Gap of a valence-bond solid of spins 3/2, 1 and 2

An infinite chain repeats the sites A, B, C, D, E, of spins 3/2, 1, 3/2, 2, 2. H = Σhᵢ has P(5/2) on AB, P(5/2) on BC, P(5/2) + 2P(7/2) on CD, P(3) + 2P(4) on DE and P(5/2) + 2P(7/2) on EA, where P(J) projects two neighbours on total spin J. Bound the bulk gap Δ.

All bounds are rounded outwards (lower ones down, upper ones up). The percentage width comes from the printed bounds, as does the percentage after “at least”, which is rounded down.

The ground state Ω has n = 1, 1, 2, 2, 2 spin-½ singlets on AB, BC, CD, DE, EA, which caps J at 3/2, 3/2, 3/2, 2, 3/2, and is unique by the AKLT argument. With x = Sᵢ·Sᵢ₊₁:
AB, BC: J = 1/2, 3/2, 5/2 has x = −5/2, −1, 3/2, so h = (2x + 5)(x + 1)/20
CD, EA: J = 1/2, 3/2, 5/2, 7/2 has x = −9/2, −3, −1/2, 3, so h = −(2x + 9)(x + 3)(5x − 29)/630
DE: J = 0, 1, 2, 3, 4 has x = −6, −5, −3, 0, 4, so h = −(x + 6)(x + 5)(x + 3)(5x − 28)/2520

Upper bounds. The single mode ΣuᵢSᵢᶻΩ is orthogonal to Ω. Sᵢᶻ raises a bond's total spin J by at most 1, so the bond costs K|uᵢ − uᵢ₊₁|², with K the product of the top J's probability, the mean squared matrix element and the first penalty. Correlations are ⟨SᵢᶻSⱼᶻ⟩ = (Sᵢ+1)(Sⱼ+1)/3 times −n/(n+2) for each bond between.
bond | J: probability | squared element | K | −n/(n+2)
AB | 1/2: 4/9, 3/2: 5/9 | 3/2 → 5/2: 3/10 | 1/6 | −1/3
BC | 1/2: 4/9, 3/2: 5/9 | 3/2 → 5/2: 3/10 | 1/6 | −1/3
CD | 1/2: 1/2, 3/2: 1/2 | 3/2 → 5/2: 7/10 | 7/20 | −1/2
DE | 0: 1/5, 1: 9/20, 2: 7/20 | 2 → 3: 4/5 | 7/25 | −1/2
EA | 1/2: 1/2, 3/2: 1/2 | 3/2 → 5/2: 7/10 | 7/20 | −1/2
For uᵢ = (−1)ⁱ a cell has energy 394/75 and squared norm 5264/213, so Δ ≤ 0.213. Multiplying uᵢ by 1, 2, 1, 2, 2 on A, B, C, D, E changes these to 689/50 and 14066/213, so Δ ≤ 0.209. Optimizing a plane wave that alters Ω's matrix-product tensors on 1, 2, 3 sites (21, 79, 273 parameters, 0.2 s) gives Δ ≤ 0.209, 0.1789, 0.1773 at a phase per cell of π. On 2 sites, waves with Sᶻ = 0, 1, 2 give 0.1789, 0.1789, 0.505.

On three sites the penalized spins of the two bonds overlap by 6j symbols. The lowest sectors of h₁ + h₂ with several states in which both bonds can be penalized:
sites | total spin | bond spins | overlaps | least nonzero level
ABC | 1 | 5/2 × 5/2 | [[1/10]] | 9/10
ABC | 2 | 5/2 × 5/2 | [[3/10]] | 7/10
ABC | 3 | 5/2 × 5/2 | [[3/5]] | 2/5
BCD | 3/2 | 5/2 × 5/2 | [[3/10]] | 7/10
BCD | 5/2 | 5/2 × 5/2,7/2 | [[6√14/35,1/√35]] | 175E³ − 700E² + 793E − 196 = 0, E = 0.3411
BCD | 7/2 | 5/2 × 5/2,7/2 | [[3√105/35,2√70/35]] | 35E² − 140E + 132 = 0, E = (70 − 2√70)/35
CDE | 3/2 | 5/2,7/2 × 3 | [[3√21/35], [√7/35]] | 175E³ − 700E² + 846E − 294 = 0, E = 0.6031
CDE | 5/2 | 5/2,7/2 × 3,4 | [[13√14/70,3√30/70], [3√42/70,√10/70]] | 12250E⁴ − 73500E³ + 149995E² − 113420E + 18816 = 0, E = 0.2265
CDE | 7/2 | 5/2,7/2 × 3,4 | [[2√105/35,4/7], [√70/14,√6/14]] | 245E³ − 1470E² + 2736E − 1539 = 0, E = 1.057
EAB has the same least levels as BCD.
DEA has the same least levels as CDE.
Over all sectors, listed or not, the nonzero levels are at least 2/5 on ABC; 0.3411 on BCD and EAB; 0.2264 on CDE and DEA. As H² ≥ Σ(hᵢ + hᵢ₊₁)² − Σhᵢ², and h² is at most its largest weight times h, H² ≥ γH holds with γ, set by DE, equal to 0.2264 + 0.2264 − 2, which is not positive.

Lower bounds. Let εₘ be the least nonzero level of m consecutive terms with open ends. Terms more than 1 apart commute, so their products are ≥ 0, and ‖h‖ ≤ 2. Squaring the block and adding its translates, as Knabe did, then gives Δ ≥ (mεₘ − 2)/(m − 1), which no length below makes positive. More flexibly, a semidefinite program makes Σᵢⱼhᵢhⱼ/(m − |i − j|) − γΣhᵢ/m + Y⊗1 − 1⊗Y ≥ 0 on the block, where Y acts on the excited states of m − 1 terms, within each total spin. Over all translates Y cancels and only distant products are missing, so H² ≥ γH and Δ ≥ γ.
m | largest matrix | εₘ ≥ | its total spin and sites | unknowns in Y | γ | seconds
2 | 4 | 0.2264 | 5/2, CDE | 8 | fails (≈ −0.43) | 0.06
3 | 13 | 0.2041 | 1, CDEA | 92 | 0.0992 | 0.3
4 | 36 | 0.1939 | 2, BCDEA | 1012 | 0.1708 | 1
5 | 147 | 0.1952 | 1/2, ABCDEA | – | not run | 0.3

What mattered at m = 4. Each version of that inequality is limited by a worst block state (uncertified), whose products at distance 0, 1, … add up to about the best γ, in units of its energy. With Y = 0 it has 15, 35, 35, 15% of its energy on successive terms (averaged over degenerate states), whereas Y forces equal shares, on average over where the block starts.
version | % of its energy in the leading parts of h | products by distance | γ
Y = 0 | DE(3): 44, CD(5/2): 23, EA(5/2): 23, AB(5/2): 4, the rest: 6 | 1.022, −1.194, 0.150, 0.002 | none
no products beyond distance 1 | DE(3): 32, CD(5/2): 22, EA(5/2): 22, AB(5/2): 10, the rest: 14 | 1.036, −1.115 | none
full | DE(3): 34, CD(5/2): 22, EA(5/2): 22, AB(5/2): 10, the rest: 12 | 1.017, −0.968, 0.120, 0.003 | 0.1708

So 0.1708 ≤ Δ ≤ 0.1773, a width of 3.7% of the upper bound. The bound from the best explicit u above is too high by at least 17%.